Is there a complete gap above band 6 of a tetragonal lattice with space group P4₂/mmc?

An atom in the infinite continuum has H = −∇² + V with

V = 0.5 (cos x + cos y) − 0.4 (cos x cos z − cos y cos z).

The coordinates are the phases bᵢ·r of the cell's reciprocal basis, so ∇² = ∂x² + ∂y² + 0.75∂z², with energies in units of ħ²b₁²/2m. Reciprocal vectors G = (h, j, l) have integer entries, and |G|² = h² + j² + 0.75l². Bound Δ = min E₇(k) − max E₆(k), over the whole Brillouin zone of the primitive cell.

Bounds are rounded outwards (lower ones down, upper ones up), and squared distances are rounded up. Percentages and bounds on Δ come from the printed numbers, unless marked “before rounding” or “by slope”.

Term by term V ≥ −(0.5×2 + 0.4×2) = −1.8, and subdividing the cell proves V ≥ v = −1.01.

Symmetry and time reversal leave 1/16 of the zone, a polyhedron with corners Γ = (0, 0, 0), Z = (0, 0, 1/2), X = (1/2, 0, 0), R = (1/2, 0, 1/2), M = (1/2, 1/2, 0) and A = (1/2, 1/2, 1/2), where |k|² ≤ 11/16. Plane waves up to a cutoff give upper bounds. On the rest H(k) ≥ d(G) = (|G| − |k|max)² − 1.01. If every d exceeds 1.5, subtracting Σ V|G⟩⟨G|V/(d − 1.5) over them (Schur) gives a lower matrix, whose levels below 1.5 are lower bounds at every k. Where a coarse search puts the edges, the two matrices give:

G² up to | waves | least d | E₆ at (1/4, 1/4, 0) | E₇ at (1/2, 1/2, 1/4)
3 | 29 | (√4 − 0.829)² − 1.01 ≈ 0.4 | ≤ 1.216, no lower bound | ≤ 1.005, no lower bound
5.75 | 81 | (√6.75 − 0.829)² − 1.01 ≈ 2.1 | [1.1463, 1.1536] | [0.9553, 0.9573]
9.75 | 147 | (√10 − 0.829)² − 1.01 ≈ 4.4 | [1.15190, 1.15227] | [0.95623, 0.95677]
14.75 | 277 | (√15.75 − 0.829)² − 1.01 ≈ 8.8 | [1.152106, 1.152109] | [0.956481, 0.956484]

With 277 waves, the symmetry points and corners show that Δ ≤ 0.999 − 1.028 = −0.029:

k | levels for V = 0 | lower bands, roughly | E₆ | E₇
Γ | 0, 3/4 (×2), 1 (×4) | −0.26, 0.40, 0.51, 0.83, 0.83 | [0.915, 0.916] | [0.998, 0.999]
Z | 3/16 (×2), 19/16 (×8) | −0.08, −0.08, 0.96, 0.96, 0.96 | [0.964, 0.965] | [1.093, 1.094]
X | 1/4 (×2), 1 (×4), 5/4 (×4) | −0.17, 0.27, 0.54, 0.60, 0.91 | [1.028, 1.029] | [1.065, 1.066]
R | 7/16 (×4), 23/16 (×8) | −0.02, 0.06, 0.34, 0.65, 1.02 | [1.024, 1.025] | [1.225, 1.226]
M | 1/2 (×4), 5/4 (×8) | −0.07, 0.33, 0.33, 0.67, 0.69 | [0.910, 0.911] | [1.166, 1.167]
A | 11/16 (×8) | 0.12, 0.12, 0.39, 0.39, 0.78 | [0.775, 0.776] | [1.095, 1.096]

In between, use that H(k) − |k|² is affine in k. Cut the domain into eight cells and freeze the six lowest states of each centre. Their top Ritz value is at least E₆ and convex in k, so the corners prove E₆ ≤ 1.643:

corners (worst 6 cells) | top Ritz value there
Γ, X, M, (1/4, 1/4, 1/4) | 1.643, 1.126, 1.184, 1.014
Γ, X, R, (1/4, 1/4, 1/4) | 1.633, 1.084, 1.474, 1.050
Γ, Z, R, (1/4, 1/4, 1/4) | 1.624, 1.171, 1.344, 1.197
(1/4, 1/4, 1/4), X, R, (1/2, 1/4, 1/4) | 1.079, 1.086, 1.457, 1.078
(1/4, 1/4, 1/4), Z, R, A | 0.993, 1.208, 1.343, 0.876
(1/4, 1/4, 1/4), (1/2, 1/4, 1/4), R, A | 1.041, 1.064, 1.305, 0.855

For E₇, cut the domain afresh, and in each cell add to the lower matrix a large multiple of the projector on the centre's six lowest states. That has rank six, so the least eigenvalue μ is still at most E₇. For any point c, μ − |k − c|² is concave in k, so its least value at the corners bounds the whole cell. With rounded entries this gives E₇ ≥ 0.683:

corners (worst 6 cells) | μ there | c | squared distance to c | least difference
(1/4, 1/4, 1/4), (1/2, 1/4, 1/4), M, A | 1.000, 1.051, 0.683, 1.025 | M | 0.172, 0.110, 0, 0.188 | 0.683
Γ, X, M, (1/4, 1/4, 1/4) | 0.884, 0.970, 0.876, 0.977 | (0.25, 0.25, 0) | 0.125, 0.125, 0.125, 0.047 | 0.751
Γ, Z, R, (1/4, 1/4, 1/4) | 0.806, 0.961, 1.156, 0.963 | (0.05, 0, 0.05) | 0.005, 0.155, 0.355, 0.133 | 0.801
(1/4, 1/4, 1/4), Z, R, A | 0.999, 0.961, 1.018, 0.940 | (0.26, 0.26, 0.5) | 0.048, 0.136, 0.126, 0.116 | 0.824
Γ, X, R, (1/4, 1/4, 1/4) | 0.871, 0.974, 1.089, 0.963 | (0.15, 0, 0.1) | 0.030, 0.130, 0.243, 0.090 | 0.841
(1/4, 1/4, 1/4), X, M, (1/2, 1/4, 1/4) | 0.983, 0.964, 0.905, 1.051 | (0.5, 0.31, 0) | 0.113, 0.097, 0.037, 0.051 | 0.867

Conversely, E₆ ≥ 1.22611 at about (0.184, 0.184, 0.004) and E₇ ≤ 0.94162 at about (0.500, 0.500, 0.206), both found by the bisection below, so Δ ≤ −0.28449. The slack is the distance to that, as a share of its size. Now bisect the worst cell repeatedly, each half keeping its parent's bound if that is better. Here the corner values and distances aren't rounded. For comparison, the last column uses only that √(E + 1.01) has slope at most 1 in k, with at least as many cells.

cells | max E₆ ≤ | min E₇ ≥ | Δ ≥ | slack | time | Δ ≥, by slope
3 + 3 | 1.778 | 0.491 | −1.287 | 352% | 0.3 s | −2.603
8 + 8 | 1.643 | 0.683 | −0.960 | 237% | 0.8 s | −1.936
40 + 40 | 1.275 | 0.917 | −0.358 | 26% | 4.4 s | −1.136
200 + 200 | 1.22671 | 0.94161 | −0.28510 | 0.21% | 23 s | −0.636

So −0.28510 ≤ Δ ≤ −0.28449, and the bands overlap. Before rounding, the cutoff's uncertainty in the two levels behind the upper bound makes up under 1% of this interval. Discarding the cells whose bounds rule them out puts the minimum within 0.001 of (0.5, 0.5, 0.206), up to symmetry. The symmetry points and corners alone overestimate Δ by at least 0.998 − 1.029 + 0.2844 = 0.2534.

The same proof at other depths gives:

V scaled by | max E₆ | min E₇ | Δ
0.5 | [1.330, 1.345] | [0.823, 0.824] | [−0.522, −0.506]
1 | [1.22611, 1.22671] | [0.94161, 0.94162] | [−0.28510, −0.28449]
1.5 | [1.110, 1.113] | [0.818, 0.821] | [−0.295, −0.289]
2 | [0.994, 0.995] | [0.647, 0.649] | [−0.348, −0.345]